Relaxation rate of a birth–death process with pairwise autocatalysis

A count n = 0, 1, 2, … rises by one at rate b(n) = 12 + n + 0.1n(n − 1) (inflow + division + pairwise autocatalysis) and falls by one at rate d(n) = n(n + 2) (recombination with an excess partner). Bound the generator's gap Δ, with no cut-off on n.

Bounds are rounded outwards (lower ones down, upper ones up), and the constant B in Hardy's inequality is rounded up. Percentages come from the printed bounds.

For any observable f, the differences f(n+1) − f(n) decay under a tridiagonal matrix whose row n is −d(n), a(n) = b(n) + d(n+1), −b(n+1). Constants drop out, so its lowest level is Δ. A positive trial vector with successive ratios v(n) gives Chen's Barta-type bound Δ ≥ inf κ(n), κ = a(n) − d(n)/v(n−1) − b(n+1)v(n).
With v = 1, κ = 1.8n + 2, and runs 2, 3.8, 5.6, 7.4, 9.2, 11, …. Its least value is at n = 0, so Δ ≥ 2.

From π(n+1)/π(n) = b(n)/d(n+1), the equilibrium π runs 0.040, 0.162, 0.263, 0.249, 0.162, 0.079, 0.031, 0.010, 0.0030, …, with median 3. Hardy's inequality gives Δ ≥ 1/(4B), where B is the largest product of a tail's probability and the resistance Σ1/(πb) between it and the median. From the unrounded π, the largest on each side are 0.202 × 0.744 for n ≤ 1 and 0.125 × 0.618 for n ≥ 5. So Δ ≥ 1/(4 × 0.151) ≥ 1.65.

To force κ ≥ x, take p(n) = b(n+1)v(n) from the pivots p(n) = a(n) − x − b(n)d(n)/p(n−1):
n | b | d | a | p at x = 6.2, rounded down | at 6.4, up
0 | 12 | 0 | 15 | 8.8 | 8.6
1 | 13 | 3 | 21 | 10.3 | 10.1
2 | 14.2 | 8 | 29.2 | 11.9 | 11.6
3 | 15.6 | 15 | 39.6 | 13.7 | 13.1
4 | 17.2 | 24 | 52.2 | 15.8 | 14.3
5 | 19 | 35 | 67 | 18.7 | 14.1
6 | 21 | 48 | 84 | 23.8 | 6.12
7 | 23.2 | 63 | 103.2 | – | −142
As p(6) ≥ b(7), continue with v = 1. Then κ(7 + j) − 6.2 ≥ 1.8j + 8.4 ≥ 0, so Δ ≥ 6.2. The pivot −142 shows that a finite block has a level at or below 6.4, so Δ ≤ 6.4.

The same two tests, with x optimized:
pivots kept | tail v | Δ ≥ | Δ ≤ | width over the best upper bound | seconds
2 | 1 | 3.42 | 11.1 | 122% | 0.04
4 | 1 | 5.46 | 7.68 | 35% | 0.03
6 | 1 | 6.17 | 6.56 | 6.2% | 0.03
7 | 1 | 6.257 | 6.386 | 2.1% | 0.03
9 | 1 | 6.2878 | 6.2978 | 0.16% | 0.03
11 | 1 | 6.28962 | 6.29015 | 0.0084% | 0.03
13 | 1 | 6.28970 | 6.28973 | <0.001% | 0.03

So 6.28970 ≤ Δ ≤ 6.28973, a width of under 0.001% of the upper bound. Hardy reaches 26% of that bound, and v = 1 reaches 32%. The test function n has ⟨b⟩/Var n ≈ 15.5/2.27, about 1.09 times that bound (uncertified).